Casimir inequalities for a spin-1 Heisenberg strip with five sites, one triangle and one square per cell

Each cell n ∈ ℤ has spins aₙ, bₙ, cₙ, dₙ and fₙ of length 1 (ħ = 1), and

H = Σₙ [aₙ·bₙ + bₙ·cₙ + aₙ·cₙ + cₙ·dₙ + cₙ·fₙ + dₙ·aₙ₊₁ + fₙ·aₙ₊₁].

Bound the ground-state energy per cell, e, in exact rationals by adding angular momenta.

Bounds and percentage ranges are rounded outwards (lower ends down, upper ends up), but a fraction's decimal after ≈ is rounded to the nearest. The gap and percentages come from the printed bounds.

Averaged over n, let x = ⟨aₙ·bₙ + bₙ·cₙ⟩/2, y = ⟨aₙ·cₙ⟩ and z = ⟨cₙ·dₙ + cₙ·fₙ + dₙ·aₙ₊₁ + fₙ·aₙ₊₁⟩/4, so that e = 2x + y + 4z. A block here is two groups of spins, with one coupling inside each and one between them. The pairs in a group of total length A add up to [A(A + 1) − Σs(s + 1)]/2, and groups of lengths A ≥ B have a scalar product in [−B(A + 1), AB]. A block's lowest level, averaged over its images under the lattice's symmetries, is a linear inequality on the means, and a linear program combines these.

Single bonds give x ≥ −2, y ≥ −2 and z ≥ −2, so e ≥ −4 − 2 − 8 = −14.

Blocks of three spins:
- (a₁ + b₁ + c₁)² ≥ 0 puts its three pairs' sum at or above (0 − 3×2)/2, so 2x + y ≥ −3 (the last optimum had −6).
- c₁·(d₁ + f₁) ≥ −1×(2 + 1), so z ≥ −3/2 (was −2).
Then e = (2x + y) + 4z ≥ −3 − 6 = −9. An optimal point is x = −1, y = −1, z = −3/2. Such blocks of four, five or six gain nothing in x, y and z alone.

Bring in the uncoupled p = ⟨dₙ·fₙ⟩, q = ⟨bₙ·dₙ + bₙ·fₙ + dₙ·bₙ₊₁ + fₙ·bₙ₊₁⟩/4 and r = ⟨aₙ·dₙ + aₙ·fₙ + dₙ·cₙ₊₁ + fₙ·cₙ₊₁⟩/4, which must cancel in the end:
- With a₁ + b₁ + d₁ + f₁ of length 0, 1, 2, 3 or 4, 3 c₁·(a₁ + b₁ + d₁ + f₁) + a₁·b₁ + a₁·d₁ + a₁·f₁ + b₁·d₁ + b₁·f₁ + d₁·f₁ is at least −4, −9, −10, −10 or −9, so 4x + 3y + 6z + p + 2q + 2r ≥ −10.
- With a₁ + b₁ of length 0, 1 or 2, −d₁·(a₁ + b₁) + a₁·b₁ is at least 0 − 2 = −2, −1 − 1 = −2 or −2 + 1 = −1, so x − q − r ≥ −2.
- d₁·f₁ ≤ 1×1, so p ≤ 1.
Then e = (1/3)(4x + 3y + 6z + p + 2q + 2r) + (2/3)(x − q − r) + 2z − (1/3)p ≥ −10/3 − 4/3 − 3 − 1/3 = −8. An optimal point is x = −1, y = 0, z = −3/2, p = 1, q = 1, r = 0.

All two-group blocks of up to six among seven consecutive spins (ordered a₁, b₁, c₁, d₁, f₁, a₂, …), with 14 unknowns, give e ≥ −260/33 ≈ −7.8788 from 10 inequalities, a separate certificate that is not printed. The uncoupled p, q and r were picked with hindsight, by trying subsets of the means in this program's certificate.

From above, take products of blocks in which two groups at full length are coupled to their least total spin. The projection theorem gives the moments, and a bond between blocks has their product. Periods of 1 and 2 cells were searched.
- Single spins, repeated every cell: point a₁, c₁ up and b₁, d₁, f₁ down. Then x = −1, y = 1 and z = −1, so e ≤ −5.
- Pairs: nothing lower was found.
- Up to five spins, repeated every cell: couple b₁ + d₁ + f₁ (spin 3) with c₁ + a₂ (spin 2) to total spin 1, pointing up, so that, for example, ⟨b₁·c₁⟩ = −4/3, ⟨bᶻ₁⟩ = 2/3 and ⟨cᶻ₁⟩ = −1/2. Then x = (−1/3 − 4/3)/2 = −5/6, y = 1/4 and z = −4/3, so e ≤ −27/4 = −6.75.

Numerically, weighted clusters of 8 spins certify e ≥ −7.461 (0.1 s for the best cluster tried), and a matrix-product state of bond dimension 32 certifies e ≤ −7.365 (0.7 s). The gap between the rational bounds −260/33 (from all two-group blocks) and −27/4 is 1.129, about 15% of |e| ≈ 7.365. By the numerical bounds, the rational lower bound's own error is 37 to 46% of that gap.

The matrix-product state has x = −0.897, y = −0.083, z = −1.372, p = 1.000, q = 0.667 and r = 0.012 (uncertified). Its excess over −8 is the sum of each inequality's slack times its multiplier:

inequality | slack | multiplier | product
4x + 3y + 6z + p + 2q + 2r ≥ −10 | 0.289 | 1/3 | 0.096
x − q − r ≥ −2 | 0.424 | 2/3 | 0.283
z ≥ −3/2 | 0.128 | 2 | 0.256
p ≤ 1 | 0.000 | 1/3 | 0.000

These products, from the rounded means, add up to 0.635.